Three-index inequalities that P, Q and G leave violated

Example 1: thiirene with its C1–S bond stretched to 2.60 Å, in the valence orbitals of 6-31G

Thiirene (C₂H₂S, SMILES C1=CS1, with its heavy atoms numbered from the left), with its C1–S bond stretched from 1.84 to 2.60 Å. Its nuclei are fixed at these points, in Å:
C1 −0.612 1.499 0
C2 0.44 0.748 0
S 0.076 −1.008 0
H4 −1.665 1.612 0
H5 1.476 1.042 0
We keep 16 electrons in 14 localized RHF/6-31G valence orbitals, freeze 14 core electrons and leave out everything beyond the span of the intrinsic atomic orbitals (built on a minimal ANO-RCC basis). Filled in Hartree–Fock: 1 = σ(C1–C2), 2 = πz(C1–C2), 3 = σ(C1–H4), 4 = σ(C2–S), 5 = σ(C2–H5), 6 = s(S), 7 = pz(S), 8 = p(S). Empty: 9 = p(C1), 10 = σ*(C1–C2), 11 = πz*(C1–C2), 12 = σ*(C1–H4), 13 = σ*(C2–S), 14 = σ*(C2–H5).

H is the Hamiltonian in these orbitals, defined by its integrals rounded to doubles, and E₀ is its lowest singlet energy, in this finite basis and not the continuum. Energies are in millihartree, measured from the Hartree–Fock energy, rounded to −474.19734 hartree. Hartree–Fock means the solution that our iterations reach, which need not be the lowest. Bounds are proved, rounding errors included, and other numbers are only computed. The bounds are rounded outwards, and the windows between them come from the printed numbers. A solve can stop short of its optimum, usually by under 0.1 millihartree, so two solves of the same program can differ slightly.

A lower bound L comes from a semidefinite program that writes H − L as a sum of squares, plus terms that vanish at this electron number and spin. The P, Q and G conditions supply the squares O†O in which O is a sum of terms a_p a_q (P), of terms a†_p a†_q (Q), or of terms a†_p a_q and a constant (G). The T2′ condition supplies (C + u)†(C + u) + (C + v)(C + v)†, whose three-body parts cancel. Here C is a sum of cubic terms a†_p a_q a_r, and u and v are sums of single annihilators. The T1 condition supplies C†C + CC† with C a sum of terms a_p a_q a_r. For a singlet, T1 and T2′ each split by the spin of C, into a doublet and a quartet part. The quartet part of T2′ has no u or v, so it is plain T2. The dual program minimizes the energy over one- and two-electron density matrices that give the vanishing terms a zero mean and no allowed square a negative one. No real state need have these relaxed density matrices. A square's mean is a quadratic form in its coefficients, so each condition says that this form's matrix has no negative eigenvalue. To write it, we normal-order the terms with respect to Hartree–Fock, and count distinct products of spin-orbital operators as orthonormal.

An upper bound comes from a trial state, for which we try two or more choices of orbitals and starting point, suggested by a rough solve with the whole T2′ doublet, and keep the most promising. Apart from the bound, we compute the state's second-order perturbation correction, from a random sample of its terms if there are too many to sum.

A selected-CI trial state of about 1.7 million determinants in natural orbitals gives E₀ ≤ −185.6, and second-order perturbation theory would lower its energy by less than 0.01. P, Q and G give E₀ ≥ −245.7, so the window between the bounds is 60.1 wide.

We show by hand that no state has the relaxed density matrices of P, Q and G. Any C that is cubic in creators and annihilators has {C†, C} = C†C + CC† ≥ 0, and this anticommutator is at most a two-electron operator. To find short C that violate it, we take the terms that weigh most in the lowest eigenvectors of the T1 and T2 matrices, up to 900 for each spin and symmetry, and run a beam search over sums of up to four of them. Here are a few, picked for both violation and variety, with their coefficients rounded to integers. Spin orbitals are written as an orbital's number and a spin, n is a†a, and means are in thousandths. Everything is real, so ⟨{B†, A}⟩ = ⟨{A†, B}⟩.

Inequality 1 is of type T1, on 2 = πz(C1–C2), 7 = pz(S) and 11 = πz*(C1–C2).
Let C = a11↑ a7↑ a2↑.
{C†, C} = 1 − n2↑ − n7↑ − n11↑ + n2↑ n7↑ + n2↑ n11↑ + n7↑ n11↑
operator | trial state | relaxed
n2↑ | 946.3 | 920.4
n7↑ | 990.4 | 952.3
n11↑ | 61.3 | 67.1
n2↑ n7↑ | 936.8 | 878.0
n2↑ n11↑ | 13.6 | 8.0
n7↑ n11↑ | 53.3 | 46.3
At the relaxed density matrices:
⟨{C†, C}⟩ = 1000 − 920.4 − 952.3 − 67.1 + 878.0 + 8.0 + 46.3 = −7.5
That is negative, where the trial state gives 5.7. Imposing T1 on this triple of orbitals, with every choice of spins, raises the lower bound by 0.17.

Inequality 2 is of type T2, on 2 = πz(C1–C2), 4 = σ(C2–S), 7 = pz(S), 11 = πz*(C1–C2) and 13 = σ*(C2–S).
Let A = a†13↓ a11↑ a2↑ and B = a†4↓ a7↑ a2↑.
{A†, A} = n13↓ + n2↑ n11↑ − n2↑ n13↓ − n11↑ n13↓
{B†, B} = n4↓ + n2↑ n7↑ − n2↑ n4↓ − n4↓ n7↑
{A†, B} = −a†11↑ a†4↓ a13↓ a7↑
operator | trial state | relaxed
n13↓ | 37.0 | 55.1
n2↑ n11↑ | 13.6 | 8.0
n2↑ n13↓ | 33.5 | 42.7
n11↑ n13↓ | 5.4 | 18.9
a†11↑ a†4↓ a13↓ a7↑ | −8.3 | −13.5
n4↓ | 963.0 | 959.5
n2↑ n7↑ | 936.8 | 878.0
n2↑ n4↓ | 915.1 | 892.8
n4↓ n7↑ | 955.0 | 918.1
At the relaxed density matrices:
⟨{A†, A}⟩ = 55.1 + 8.0 − 42.7 − 18.9 = 1.5
⟨{B†, B}⟩ = 959.5 + 878.0 − 892.8 − 918.1 = 26.6
⟨{A†, B}⟩ = 13.5
Take C = 2A − B. Then ⟨{C†, C}⟩ = 4·1.5 + 26.6 − 4·13.5 = −21.4.
That is negative, where the trial state gives 43.3. Imposing T2′ on these triples of orbitals, with every choice of spins and any u and v, raises the lower bound by 0.08.

Inequality 3 is of type T1, on 3 = σ(C1–H4), 9 = p(C1), 12 = σ*(C1–H4) and 13 = σ*(C2–S).
Let A = a12↑ a9↑ a3↓ and B = a13↑ a12↑ a3↓.
{A†, A} = 1 − n9↑ − n12↑ − n3↓ + n9↑ n12↑ + n3↓ n9↑ + n3↓ n12↑
{B†, B} = 1 − n12↑ − n13↑ − n3↓ + n12↑ n13↑ + n3↓ n12↑ + n3↓ n13↑
{A†, B} = a†9↑ a13↑ − n12↑ a†9↑ a13↑ − n3↓ a†9↑ a13↑
operator | trial state | relaxed
n9↑ | 143.4 | 181.5
n12↑ | 14.7 | 21.7
n3↓ | 987.1 | 981.7
n9↑ n12↑ | 1.6 | 5.2
n3↓ n9↑ | 139.6 | 169.8
n3↓ n12↑ | 6.3 | 6.4
a†9↑ a13↑ | −41.1 | −57.6
n12↑ a†9↑ a13↑ | −0.5 | 0.9
n3↓ a†9↑ a13↑ | −40.3 | −56.9
n13↑ | 37.0 | 55.1
n12↑ n13↑ | 0.6 | 7.3
n3↓ n13↑ | 36.4 | 46.5
At the relaxed density matrices:
⟨{A†, A}⟩ = 1000 − 181.5 − 21.7 − 981.7 + 5.2 + 169.8 + 6.4 = −3.5
⟨{B†, B}⟩ = 1000 − 21.7 − 55.1 − 981.7 + 7.3 + 6.4 + 46.5 = 1.7
⟨{A†, B}⟩ = −57.6 − 0.9 + 56.9 = −1.6
Take C = 2A + B. Then ⟨{C†, C}⟩ = −4·3.5 + 1.7 − 4·1.6 = −18.7.
That is negative, where the trial state gives 12.5. Imposing T1 on these triples of orbitals, with every choice of spins, raises the lower bound by 0.36.

Inequality 4 is of type T1, on 3 = σ(C1–H4), 9 = p(C1), 12 = σ*(C1–H4) and 13 = σ*(C2–S).
Let A = a12↑ a9↑ a3↑ and B = a13↑ a12↑ a3↑.
{A†, A} = 1 − n3↑ − n9↑ − n12↑ + n3↑ n9↑ + n3↑ n12↑ + n9↑ n12↑
{B†, B} = 1 − n3↑ − n12↑ − n13↑ + n3↑ n12↑ + n3↑ n13↑ + n12↑ n13↑
{A†, B} = a†9↑ a13↑ − n3↑ a†9↑ a13↑ − n12↑ a†9↑ a13↑
operator | trial state | relaxed
n3↑ | 987.1 | 981.7
n9↑ | 143.4 | 181.5
n12↑ | 14.7 | 21.7
n3↑ n9↑ | 139.6 | 169.3
n3↑ n12↑ | 5.5 | 5.9
n9↑ n12↑ | 1.6 | 5.2
a†9↑ a13↑ | −41.1 | −57.6
n3↑ a†9↑ a13↑ | −40.5 | −56.9
n12↑ a†9↑ a13↑ | −0.5 | 0.9
n13↑ | 37.0 | 55.1
n3↑ n13↑ | 36.4 | 46.5
n12↑ n13↑ | 0.6 | 7.3
At the relaxed density matrices:
⟨{A†, A}⟩ = 1000 − 981.7 − 181.5 − 21.7 + 169.3 + 5.9 + 5.2 = −4.5
⟨{B†, B}⟩ = 1000 − 981.7 − 21.7 − 55.1 + 5.9 + 46.5 + 7.3 = 1.2
⟨{A†, B}⟩ = −57.6 + 56.9 − 0.9 = −1.6
Take C = 2A + B. Then ⟨{C†, C}⟩ = −4·4.5 + 1.2 − 4·1.6 = −23.2.
That is negative, where the trial state gives 9.3. Imposing T1 on these triples of orbitals, with every choice of spins, raises the lower bound by 0.36.

Inequality 5 is of type T2, on 2 = πz(C1–C2), 4 = σ(C2–S), 7 = pz(S), 9 = p(C1), 11 = πz*(C1–C2) and 13 = σ*(C2–S).
Let A = a†13↑ a11↑ a2↑, B = a†4↑ a7↑ a2↑ and D = a†9↑ a11↑ a7↑.
{A†, A} = n13↑ + n2↑ n11↑ − n2↑ n13↑ − n11↑ n13↑
{B†, B} = n4↑ − n2↑ n4↑ + n2↑ n7↑ − n4↑ n7↑
{D†, D} = n9↑ − n7↑ n9↑ + n7↑ n11↑ − n9↑ n11↑
{A†, B} = a†4↑ a†11↑ a13↑ a7↑
{A†, D} = −a†2↑ a†9↑ a13↑ a7↑
{B†, D} = −a†2↑ a†9↑ a11↑ a4↑
operator | trial state | relaxed
n13↑ | 37.0 | 55.1
n2↑ n11↑ | 13.6 | 8.0
n2↑ n13↑ | 34.2 | 40.2
n11↑ n13↑ | 3.1 | 16.6
a†4↑ a†11↑ a13↑ a7↑ | 8.9 | 12.8
a†2↑ a†9↑ a13↑ a7↑ | −0.8 | −6.1
n4↑ | 963.0 | 959.5
n2↑ n4↑ | 912.3 | 890.9
n2↑ n7↑ | 936.8 | 878.0
n4↑ n7↑ | 954.6 | 916.8
a†2↑ a†9↑ a11↑ a4↑ | 13.5 | 19.4
n9↑ | 143.4 | 181.5
n7↑ n9↑ | 140.3 | 148.8
n7↑ n11↑ | 53.3 | 46.3
n9↑ n11↑ | 11.8 | 23.8
At the relaxed density matrices:
⟨{A†, A}⟩ = 55.1 + 8.0 − 40.2 − 16.6 = 6.3
⟨{B†, B}⟩ = 959.5 − 890.9 + 878.0 − 916.8 = 29.8
⟨{D†, D}⟩ = 181.5 − 148.8 + 46.3 − 23.8 = 55.2
⟨{A†, B}⟩ = 12.8
⟨{A†, D}⟩ = 6.1
⟨{B†, D}⟩ = −19.4
Take C = 3A − 2B − D. Then ⟨{C†, C}⟩ = 9·6.3 + 4·29.8 + 55.2 − 12·12.8 − 6·6.1 − 4·19.4 = −36.7.
That is negative, where the trial state gives 130.3. Imposing T2′ on these triples of orbitals, with every choice of spins and any u and v, raises the lower bound by 0.13.

Inequality 6 is of type T1, on 1 = σ(C1–C2), 3 = σ(C1–H4), 9 = p(C1) and 12 = σ*(C1–H4).
Let A = a12↑ a3↑ a9↓, B = a12↑ a9↑ a3↓, D = a9↑ a3↑ a12↓ and F = a12↑ a9↑ a1↓.
{A†, A} = 1 − n3↑ − n12↑ − n9↓ + n3↑ n12↑ + n3↑ n9↓ + n9↓ n12↑
{B†, B} = 1 − n9↑ − n12↑ − n3↓ + n9↑ n12↑ + n3↓ n9↑ + n3↓ n12↑
{D†, D} = 1 − n3↑ − n9↑ − n12↓ + n3↑ n9↑ + n3↑ n12↓ + n9↑ n12↓
{F†, F} = 1 − n9↑ − n12↑ − n1↓ + n9↑ n12↑ + n1↓ n9↑ + n1↓ n12↑
{A†, B} = a†3↑ a†9↓ a3↓ a9↑
{A†, D} = a†12↑ a†9↓ a12↓ a9↑
{A†, F} = a†3↑ a†9↓ a1↓ a9↑
{B†, D} = −a†12↑ a†3↓ a12↓ a3↑
{B†, F} = −a†3↓ a1↓ + n9↑ a†3↓ a1↓ + n12↑ a†3↓ a1↓
{D†, F} = −a†3↑ a†12↓ a1↓ a12↑
operator | trial state | relaxed
n3↑ | 987.11 | 981.71
n12↑ | 14.74 | 21.71
n9↓ | 143.41 | 181.51
n3↑ n12↑ | 5.52 | 5.94
n3↑ n9↓ | 139.56 | 169.80
n9↓ n12↑ | 4.06 | 9.81
a†3↑ a†9↓ a3↓ a9↑ | −0.04 | 0.55
a†12↑ a†9↓ a12↓ a9↑ | 2.49 | 4.64
a†3↑ a†9↓ a1↓ a9↑ | −0.09 | 2.04
n9↑ | 143.41 | 181.51
n3↓ | 987.11 | 981.71
n9↑ n12↑ | 1.57 | 5.17
n3↓ n9↑ | 139.56 | 169.80
n3↓ n12↑ | 6.35 | 6.36
a†12↑ a†3↓ a12↓ a3↑ | 0.83 | 0.43
a†3↓ a1↓ | −1.20 | −1.96
n9↑ a†3↓ a1↓ | −1.81 | −1.96
n12↑ a†3↓ a1↓ | 0.12 | −0.53
n12↓ | 14.74 | 21.71
n3↑ n9↑ | 139.60 | 169.26
n3↑ n12↓ | 6.35 | 6.36
n9↑ n12↓ | 4.06 | 9.81
a†3↑ a†12↓ a1↓ a12↑ | −0.29 | −1.15
n1↓ | 986.21 | 981.46
n1↓ n9↑ | 138.08 | 170.13
n1↓ n12↑ | 14.06 | 15.68
At the relaxed density matrices:
⟨{A†, A}⟩ = 1000 − 981.71 − 21.71 − 181.51 + 5.94 + 169.80 + 9.81 = 0.62
⟨{B†, B}⟩ = 1000 − 181.51 − 21.71 − 981.71 + 5.17 + 169.80 + 6.36 = −3.60
⟨{D†, D}⟩ = 1000 − 981.71 − 181.51 − 21.71 + 169.26 + 6.36 + 9.81 = 0.50
⟨{F†, F}⟩ = 1000 − 181.51 − 21.71 − 981.46 + 5.17 + 170.13 + 15.68 = 6.30
⟨{A†, B}⟩ = 0.55
⟨{A†, D}⟩ = 4.64
⟨{A†, F}⟩ = 2.04
⟨{B†, D}⟩ = −0.43
⟨{B†, F}⟩ = 1.96 − 1.96 − 0.53 = −0.53
⟨{D†, F}⟩ = 1.15
Take C = 4A − 4B − 4D − F. Then ⟨{C†, C}⟩ = 16·0.62 − 16·3.60 + 16·0.50 + 6.30 − 32·0.55 − 32·4.64 − 8·2.04 − 32·0.43 − 8·0.53 + 8·1.15 = −224.58.
That is negative, where the trial state gives 77.11. Imposing T1 on these triples of orbitals, with every choice of spins, raises the lower bound by 0.40.

Now we try longer operators. For each condition below we find the lowest eigenvector of its whole matrix at the relaxed density matrices of P, Q and G. We rank its cubic terms by their squared coefficient times their diagonal element's height above that eigenvalue. We take the highest, with every choice of spins on the same orbitals, and impose the condition on those alone, with any u and v for T2′. The eigenvalues are those of that smaller matrix, in thousandths. A negative eigenvalue is a violation, and any above −0.05 is shown as 0.

T1 quartet:
cubic terms | lowest eigenvalue | fifth | E₀ ≥ | gain
10 | −8.5 | 0 | −245.4 | 0.3
30 | −9.4 | 0 | −245.2 | 0.5
364 (all) | −10.6 | −7.1 | −236.6 | 9.1

T2′ doublet:
cubic terms | lowest eigenvalue | fifth | E₀ ≥ | gain
18 | 0 | 0 | −245.7 | 0.0
48 | −18.3 | 0 | −244.2 | 1.5
153 | −38.3 | −2.9 | −240.6 | 5.1
448 | −46.8 | −10.8 | −234.3 | 11.4
2744 (all) | −49.0 | −31.2 | −188.6 | 57.1

Example 2: thiirene with its C1–C2 bond stretched to 1.50 Å, in the valence orbitals of 6-31G

The definitions and methods carry over from above, with every symbol now referring to this example.

Thiirene (C₂H₂S, SMILES C1=CS1, with its heavy atoms numbered from the left), with its C1–C2 bond stretched from 1.28 to 1.50 Å. Its nuclei are fixed at these points, in Å:
C1 0.238 0.411 1.033
C2 0.038 −0.994 0.551
S −0.132 0.277 −0.754
H4 0.564 1.077 1.784
H5 −0.119 −2.015 0.766
We keep 16 electrons in 14 localized RHF/6-31G valence orbitals, freeze 14 core electrons and leave out everything beyond the span of the intrinsic atomic orbitals (built on a minimal ANO-RCC basis). Filled in Hartree–Fock: 1 = σ(C1–C2), 2 = π(C1–C2), 3 = σ(C1–S), 4 = σ(C1–H4), 5 = σ(C2–S), 6 = σ(C2–H5), 7 = s(S), 8 = p(S). Empty: 9 = σ*(C1–C2), 10 = π*(C1–C2), 11 = σ*(C1–S), 12 = σ*(C1–H4), 13 = σ*(C2–S), 14 = σ*(C2–H5).

Energies are in millihartree, measured from the Hartree–Fock energy, rounded to −474.16418 hartree.

A selected-CI trial state of about 1 million determinants in localized orbitals gives E₀ ≤ −199.8, and second-order perturbation theory would lower its energy by less than 0.01. P, Q and G give E₀ ≥ −253.2, so the window between the bounds is 53.4 wide.

Inequality 1 is of type T1, on 4 = σ(C1–H4), 10 = π*(C1–C2) and 12 = σ*(C1–H4).
Let C = a12↑ a10↑ a4↑.
{C†, C} = 1 − n4↑ − n10↑ − n12↑ + n4↑ n10↑ + n4↑ n12↑ + n10↑ n12↑
operator | trial state | relaxed
n4↑ | 988.8 | 983.6
n10↑ | 82.0 | 101.2
n12↑ | 10.8 | 16.5
n4↑ n10↑ | 79.8 | 90.8
n4↑ n12↑ | 2.3 | 1.8
n10↑ n12↑ | 0.9 | 6.3
At the relaxed density matrices:
⟨{C†, C}⟩ = 1000 − 983.6 − 101.2 − 16.5 + 90.8 + 1.8 + 6.3 = −2.4
That is negative, where the trial state gives 1.4. Imposing T1 on this triple of orbitals, with every choice of spins, raises the lower bound by 0.10.

Inequality 2 is of type T2, on 2 = π(C1–C2), 6 = σ(C2–H5), 10 = π*(C1–C2) and 14 = σ*(C2–H5).
Let A = a†2↓ a14↑ a6↑ and B = a†6↓ a10↑ a6↑.
{A†, A} = n2↓ + n6↑ n14↑ − n2↓ n6↑ − n2↓ n14↑
{B†, B} = n6↓ + n6↑ n10↑ − n6↑ n6↓ − n6↓ n10↑
{A†, B} = −a†14↑ a†6↓ a2↓ a10↑
operator | trial state | relaxed
n2↓ | 921.4 | 905.9
n6↑ n14↑ | 2.3 | 1.8
n2↓ n6↑ | 912.4 | 896.9
n2↓ n14↑ | 9.2 | 12.4
a†14↑ a†6↓ a2↓ a10↑ | 0.5 | 1.7
n6↓ | 988.8 | 983.7
n6↑ n10↑ | 79.8 | 90.8
n6↑ n6↓ | 985.2 | 983.1
n6↓ n10↑ | 80.2 | 91.4
At the relaxed density matrices:
⟨{A†, A}⟩ = 905.9 + 1.8 − 896.9 − 12.4 = −1.6
⟨{B†, B}⟩ = 983.7 + 90.8 − 983.1 − 91.4 = 0.0
⟨{A†, B}⟩ = −1.7
Take C = A + B. Then ⟨{C†, C}⟩ = −1.6 + 0.0 − 2·1.7 = −5.0.
That is negative, where the trial state gives 4.3. Imposing T2′ on these triples of orbitals, with every choice of spins and any u and v, raises the lower bound by 0.15.

Inequality 3 is of type T1, on 2 = π(C1–C2), 4 = σ(C1–H4), 9 = σ*(C1–C2), 10 = π*(C1–C2) and 12 = σ*(C1–H4).
Let A = a12↑ a10↑ a4↓ and B = a12↑ a2↑ a9↓.
{A†, A} = 1 − n10↑ − n12↑ − n4↓ + n10↑ n12↑ + n4↓ n10↑ + n4↓ n12↑
{B†, B} = 1 − n2↑ − n12↑ − n9↓ + n2↑ n12↑ + n2↑ n9↓ + n9↓ n12↑
{A†, B} = a†10↑ a†4↓ a9↓ a2↑
operator | trial state | relaxed
n10↑ | 82.00 | 101.16
n12↑ | 10.80 | 16.52
n4↓ | 988.84 | 983.65
n10↑ n12↑ | 0.93 | 6.27
n4↓ n10↑ | 80.22 | 91.35
n4↓ n12↑ | 2.83 | 1.91
a†10↑ a†4↓ a9↓ a2↑ | −3.62 | −7.58
n2↑ | 921.42 | 905.90
n9↓ | 19.55 | 24.30
n2↑ n12↑ | 9.11 | 10.82
n2↑ n9↓ | 12.90 | 13.56
n9↓ n12↑ | 0.79 | 5.98
At the relaxed density matrices:
⟨{A†, A}⟩ = 1000 − 101.16 − 16.52 − 983.65 + 6.27 + 91.35 + 1.91 = −1.80
⟨{B†, B}⟩ = 1000 − 905.90 − 16.52 − 24.30 + 10.82 + 13.56 + 5.98 = 83.64
⟨{A†, B}⟩ = −7.58
Take C = 8A + B. Then ⟨{C†, C}⟩ = −64·1.80 + 83.64 − 16·7.58 = −152.84.
That is negative, where the trial state gives 162.87. Imposing T1 on these triples of orbitals, with every choice of spins, raises the lower bound by 0.11.

Inequality 4 is of type T2, on 2 = π(C1–C2), 6 = σ(C2–H5) and 14 = σ*(C2–H5).
Let A = a†2↓ a6↓ a14↑ and B = a†6↑ a14↑ a2↑.
{A†, A} = n2↓ − n2↓ n14↑ + n6↓ n14↑ − n2↓ n6↓
{B†, B} = n6↑ − n2↑ n6↑ + n2↑ n14↑ − n6↑ n14↑
{A†, B} = −a†6↑ a†6↓ a2↓ a2↑
operator | trial state | relaxed
n2↓ | 921.42 | 905.90
n2↓ n14↑ | 9.24 | 12.40
n6↓ n14↑ | 2.82 | 1.90
n2↓ n6↓ | 911.30 | 895.93
a†6↑ a†6↓ a2↓ a2↑ | 4.38 | 10.12
n6↑ | 988.85 | 983.66
n2↑ n6↑ | 911.30 | 895.93
n2↑ n14↑ | 9.10 | 10.81
n6↑ n14↑ | 2.32 | 1.76
At the relaxed density matrices:
⟨{A†, A}⟩ = 905.90 − 12.40 + 1.90 − 895.93 = −0.53
⟨{B†, B}⟩ = 983.66 − 895.93 + 10.81 − 1.76 = 96.78
⟨{A†, B}⟩ = −10.12
Take C = 8A + B. Then ⟨{C†, C}⟩ = −64·0.53 + 96.78 − 16·10.12 = −99.06.
That is negative, where the trial state gives 251.05. Imposing T2′ on these triples of orbitals, with every choice of spins and any u and v, raises the lower bound by 0.07.

Inequality 5 is of type T2, on 2 = π(C1–C2), 4 = σ(C1–H4) and 12 = σ*(C1–H4).
Let A = a†2↓ a12↑ a4↑ and B = a†4↓ a12↑ a2↑.
{A†, A} = n2↓ + n4↑ n12↑ − n2↓ n4↑ − n2↓ n12↑
{B†, B} = n4↓ + n2↑ n12↑ − n2↑ n4↓ − n4↓ n12↑
{A†, B} = −a†4↑ a†4↓ a2↓ a2↑
operator | trial state | relaxed
n2↓ | 921.42 | 905.90
n4↑ n12↑ | 2.33 | 1.76
n2↓ n4↑ | 912.37 | 896.89
n2↓ n12↑ | 9.25 | 12.41
a†4↑ a†4↓ a2↓ a2↑ | 4.38 | 10.12
n4↓ | 988.84 | 983.65
n2↑ n12↑ | 9.11 | 10.82
n2↑ n4↓ | 912.37 | 896.89
n4↓ n12↑ | 2.83 | 1.91
At the relaxed density matrices:
⟨{A†, A}⟩ = 905.90 + 1.76 − 896.89 − 12.41 = −1.64
⟨{B†, B}⟩ = 983.65 + 10.82 − 896.89 − 1.91 = 95.67
⟨{A†, B}⟩ = −10.12
Take C = 6A + B. Then ⟨{C†, C}⟩ = −36·1.64 + 95.67 − 12·10.12 = −84.81.
That is negative, where the trial state gives 106.87. Imposing T2′ on these triples of orbitals, with every choice of spins and any u and v, raises the lower bound by 0.07.

Inequality 6 is of type T1, on 2 = π(C1–C2), 4 = σ(C1–H4), 6 = σ(C2–H5), 9 = σ*(C1–C2), 10 = π*(C1–C2), 12 = σ*(C1–H4) and 14 = σ*(C2–H5).
Let A = a14↑ a10↑ a6↑, B = a12↑ a10↑ a4↑ and D = a14↑ a9↑ a2↑.
{A†, A} = 1 − n6↑ − n10↑ − n14↑ + n6↑ n10↑ + n6↑ n14↑ + n10↑ n14↑
{B†, B} = 1 − n4↑ − n10↑ − n12↑ + n4↑ n10↑ + n4↑ n12↑ + n10↑ n12↑
{D†, D} = 1 − n2↑ − n9↑ − n14↑ + n2↑ n9↑ + n2↑ n14↑ + n9↑ n14↑
{A†, B} = a†6↑ a†14↑ a12↑ a4↑
{A†, D} = a†6↑ a†10↑ a9↑ a2↑
{B†, D} = 0
operator | trial state | relaxed
n6↑ | 988.85 | 983.66
n10↑ | 82.00 | 101.16
n14↑ | 10.79 | 16.51
n6↑ n10↑ | 79.75 | 90.85
n6↑ n14↑ | 2.32 | 1.76
n10↑ n14↑ | 0.93 | 6.27
a†6↑ a†14↑ a12↑ a4↑ | −0.01 | −0.42
a†6↑ a†10↑ a9↑ a2↑ | 1.89 | 3.87
n4↑ | 988.84 | 983.65
n12↑ | 10.80 | 16.52
n4↑ n10↑ | 79.75 | 90.84
n4↑ n12↑ | 2.33 | 1.76
n10↑ n12↑ | 0.93 | 6.27
n2↑ | 921.42 | 905.90
n9↑ | 19.55 | 24.30
n2↑ n9↑ | 14.60 | 16.07
n2↑ n14↑ | 9.10 | 10.81
n9↑ n14↑ | 0.34 | 5.41
At the relaxed density matrices:
⟨{A†, A}⟩ = 1000 − 983.66 − 101.16 − 16.51 + 90.85 + 1.76 + 6.27 = −2.45
⟨{B†, B}⟩ = 1000 − 983.65 − 101.16 − 16.52 + 90.84 + 1.76 + 6.27 = −2.46
⟨{D†, D}⟩ = 1000 − 905.90 − 24.30 − 16.51 + 16.07 + 10.81 + 5.41 = 85.58
⟨{A†, B}⟩ = −0.42
⟨{A†, D}⟩ = 3.87
Take C = 15A + 12B − D. Then ⟨{C†, C}⟩ = −225·2.45 − 144·2.46 + 85.58 − 360·0.42 − 30·3.87 = −1087.21.
That is negative, where the trial state gives 515.26. Imposing T1 on these triples of orbitals, with every choice of spins, raises the lower bound by 0.28.

Inequality 7 is of type T1, on 2 = π(C1–C2), 6 = σ(C2–H5), 9 = σ*(C1–C2), 10 = π*(C1–C2) and 14 = σ*(C2–H5).
Let A = a14↑ a6↑ a10↓, B = a14↑ a2↑ a14↓, D = a14↑ a9↑ a2↓ and F = a6↑ a2↑ a6↓.
{A†, A} = 1 − n6↑ − n14↑ − n10↓ + n6↑ n14↑ + n6↑ n10↓ + n10↓ n14↑
{B†, B} = 1 − n2↑ − n14↑ − n14↓ + n2↑ n14↑ + n2↑ n14↓ + n14↑ n14↓
{D†, D} = 1 − n9↑ − n14↑ − n2↓ + n9↑ n14↑ + n2↓ n9↑ + n2↓ n14↑
{F†, F} = 1 − n2↑ − n6↑ − n6↓ + n2↑ n6↑ + n2↑ n6↓ + n6↑ n6↓
{A†, B} = a†6↑ a†10↓ a14↓ a2↑
{A†, D} = a†6↑ a†10↓ a2↓ a9↑
{A†, F} = −a†14↑ a†10↓ a6↓ a2↑
{B†, D} = a†2↑ a†14↓ a2↓ a9↑
{B†, F} = a†14↑ a†14↓ a6↓ a6↑
{D†, F} = 0
operator | trial state | relaxed
n6↑ | 988.85 | 983.66
n14↑ | 10.79 | 16.51
n10↓ | 82.00 | 101.16
n6↑ n14↑ | 2.32 | 1.76
n6↑ n10↓ | 80.22 | 91.35
n10↓ n14↑ | 2.24 | 8.10
a†6↑ a†10↓ a14↓ a2↑ | 8.57 | 14.17
a†6↑ a†10↓ a2↓ a9↑ | −3.62 | −7.57
a†14↑ a†10↓ a6↓ a2↑ | 23.84 | 38.48
n2↑ | 921.42 | 905.90
n14↓ | 10.79 | 16.51
n2↑ n14↑ | 9.10 | 10.81
n2↑ n14↓ | 9.24 | 12.40
n14↑ n14↓ | 7.23 | 13.29
a†2↑ a†14↓ a2↓ a9↑ | −0.04 | −0.59
a†14↑ a†14↓ a6↓ a6↑ | −80.52 | −99.28
n9↑ | 19.55 | 24.30
n2↓ | 921.42 | 905.90
n9↑ n14↑ | 0.34 | 5.41
n2↓ n9↑ | 12.90 | 13.56
n2↓ n14↑ | 9.24 | 12.40
n6↓ | 988.85 | 983.66
n2↑ n6↑ | 911.30 | 895.93
n2↑ n6↓ | 912.37 | 896.90
n6↑ n6↓ | 985.21 | 983.11
At the relaxed density matrices:
⟨{A†, A}⟩ = 1000 − 983.66 − 16.51 − 101.16 + 1.76 + 91.35 + 8.10 = −0.12
⟨{B†, B}⟩ = 1000 − 905.90 − 16.51 − 16.51 + 10.81 + 12.40 + 13.29 = 97.58
⟨{D†, D}⟩ = 1000 − 24.30 − 16.51 − 905.90 + 5.41 + 13.56 + 12.40 = 84.66
⟨{F†, F}⟩ = 1000 − 905.90 − 983.66 − 983.66 + 895.93 + 896.90 + 983.11 = 902.72
⟨{A†, B}⟩ = 14.17
⟨{A†, D}⟩ = −7.57
⟨{A†, F}⟩ = −38.48
⟨{B†, D}⟩ = −0.59
⟨{B†, F}⟩ = −99.28
Take C = 20A − 2B + 2D + F. Then ⟨{C†, C}⟩ = −400·0.12 + 4·97.58 + 4·84.66 + 902.72 − 80·14.17 − 80·7.57 − 40·38.48 + 8·0.59 + 4·99.28 = −1292.88.
That is negative, where the trial state gives 1172.52. Imposing T1 on these triples of orbitals, with every choice of spins, raises the lower bound by 0.15.

Now we try longer operators.

T1 doublet:
cubic terms | lowest eigenvalue | fifth | E₀ ≥ | gain
17 | −1.2 | 0 | −253.2 | 0.0
46 | −8.2 | 0 | −253.0 | 0.2
139 | −13.2 | −4.0 | −251.5 | 1.7
369 | −15.3 | −9.5 | −243.9 | 9.3
910 (all) | −15.5 | −12.6 | −228.0 | 25.2

T1 quartet:
cubic terms | lowest eigenvalue | fifth | E₀ ≥ | gain
10 | −1.1 | 0 | −253.2 | 0.0
30 | −5.5 | 0 | −253.1 | 0.1
100 | −6.8 | −2.8 | −252.2 | 1.0
364 (all) | −7.0 | −5.0 | −246.4 | 6.8

T2 quartet:
cubic terms | lowest eigenvalue | fifth | E₀ ≥ | gain
10 | −2.2 | 0 | −253.2 | 0.0
30 | −7.8 | 0 | −252.6 | 0.6
100 | −12.6 | −3.3 | −251.4 | 1.8
300 | −15.1 | −7.1 | −247.1 | 6.1
1274 (all) | −15.5 | −12.4 | −229.1 | 24.1

T2′ doublet:
cubic terms | lowest eigenvalue | fifth | E₀ ≥ | gain
14 | 0 | 0 | −253.2 | 0.0
51 | −14.0 | 0 | −249.8 | 3.4
159 | −27.0 | −5.3 | −240.5 | 12.7
416 | −32.2 | −14.7 | −231.0 | 22.2
1384 | −36.1 | −24.4 | −210.7 | 42.5
2744 (all) | −36.5 | −32.1 | −202.4 | 50.8